Rydberg blockade on a 12-site patch of the kagome lattice, at detuning Δ = 0

12 atoms sit on a triangular grid of spacing 1 (dots are empty):
   1   .   2
 3   4   5   6
   .   7   .
 8   9  10  11
  12   .   .
A radius of 2.3 blockades 41 pairs. No such pair may be doubly excited. In units of half the Rabi frequency, H = −Σ σˣᵢ − Δk on the allowed configurations, where k counts excited atoms and Δ = 0. Bound the lowest energy E₀.

Bounds, including those on Hψ/ψ, ⟨k⟩ and the cliques' levels, are rounded outwards (lower ones down, upper ones up). Widths come from the printed bounds.

Keeping the blockade only inside the cliques {1,2}, {3,4,8,9}, {5,6,7,10,11}, {12} enlarges the space, which can only lower the energy. Each clique is then a superatom whose drive grows as √size, with lowest level −√5 > −2.237, −√4 = −2, −√2 > −1.415 and −√1 = −1, so E₀ ≥ −2.237 − 2 − 1.415 − 1 = −6.652.

Off-diagonal elements are ≤ 0, so E₀ ≥ min Hψ/ψ for any ψ > 0 (Barta). The N(k) configurations with k excitations leave at most F(k) atoms free to be excited. Take ψ = 0.58ᵏ. Then Hψ/ψ (last column) is lowest for an excited set that leaves the most free:
k | N | such a set | its free atoms | F | −k/0.58 − 0.58F ≥
0 | 1 | {} | {1…12} | 12 | −6.96
1 | 12 | {12} | {1…6,11} | 7 | −5.79
2 | 25 | {11,12} | {1,2,3,4} | 4 | −5.77
3 | 13 | {2,3,11} | {12} | 1 | −5.76
4 | 1 | {2,3,11,12} | {} | 0 | −6.9
So this ψ gives E₀ ≥ −6.96. From above, ψ = 0.45ᵏ weights the rows by N×0.2025ᵏ ≈ 1, 2.43, 1.03, 0.108, 0.00168. The unrounded weights give ⟨k⟩ ≥ 1.053, so E₀ ≤ −(2/0.45)⟨k⟩ ≤ −4.68.

Now let ψ be any function of k. Barta gives E₀ ≥ −5.91 if every ratio r(k) = ψ(k+1)/ψ(k) has F(k)r(k) ≤ 5.91 − k/r(k−1). Rounding each down:
  r(0) = 5.91/12 → 0.4925
  r(1) = (5.91 − 1/0.4925)/7 → 0.5542
  r(2) = (5.91 − 2/0.5542)/4 → 0.5752
  r(3) = (5.91 − 3/0.5752)/1 → 0.6944
and finally 5.91 − 4/0.6944 ≈ 0.15 ≥ 0. This is a tridiagonal eigenproblem with squared off-diagonals (k+1)F(k) = 12, 14, 12, 4. Rayleigh's upper bound replaces F(k) by its mean (k+1)N(k+1)/N(k), giving 12, 2²×25/12 ≈ 8.33, 3²×13/25 ≈ 4.68, 4²×1/13 ≈ 1.23.

Or each excited atom brings its own factor:
atoms | neighbours | factor | true occupation ≈
12 | 12: {7,8,9,10} | 0.68 | 0.26
1 | 1: {2,3,4,5,7} | 0.56 | 0.14
2 | 2: {1,4,5,6,7} | 0.68 | 0.19
11 | 11: {5,6,7,9,10} | 0.68 | 0.24
3 | 3: {1,4,5,7,8,9} | 0.68 | 0.17
6 | 6: {2,4,5,7,10,11} | 0.56 | 0.10
8 | 8: {3,4,7,9,10,12} | 0.44 | 0.09
9 | 9: {3,4,5,7,8,10,11,12} | 0.44 | 0.04
10 | 10: {4…9,11,12} | 0.34 | 0.04
4 | 4: {1,2,3,5…10} | 0.34 | 0.04
5 | 5: {1,2,3,4,6,7,9,10,11} | 0.28 | 0.02
7 | 7: {1…6,8…12} | 0.17 | 0.01
Of the 52 configurations, none is worse than the first of these three:
  {7} excited, none free: −1/0.17 ≥ −5.883
  {4,11,12} excited, none free: −1/0.34 − 2/0.68 ≥ −5.883
  {2,3,11,12} excited, none free: −4/0.68 ≥ −5.883
So E₀ ≥ −5.883, against −6.96 with one factor.

Barta's and Rayleigh's bounds, each optimized separately, with parameters counted after symmetry and widths relative to the 4.9627 that driving provably gains:
  ψ(k), from the two tridiagonal eigenvalues (4 parameters): [−5.9070, −4.7604], 23%
  a factor per excited atom (12 parameters): [−5.8588, −4.9340], 19%
  × a function of k (15 parameters): [−5.2283, −4.9509], 5.6%
  × a factor per free atom (25 parameters): [−5.0106, −4.9619], 0.98%
  × pair factors at distance 2 in the blockade graph (43 parameters): [−4.9678, −4.9627], 0.10%
  eigenvector (all 52 configurations): [−4.9628, −4.9627]

Eigenvectors also give E₀ ≥ −4.6467 at Δ = −0.25 and −5.3206 at 0.25. By concavity in Δ, the ground state's ⟨k⟩ lies between 4(4.9627 − 4.6467) = 1.264 and 4(5.3206 − 4.9627) = 1.4316.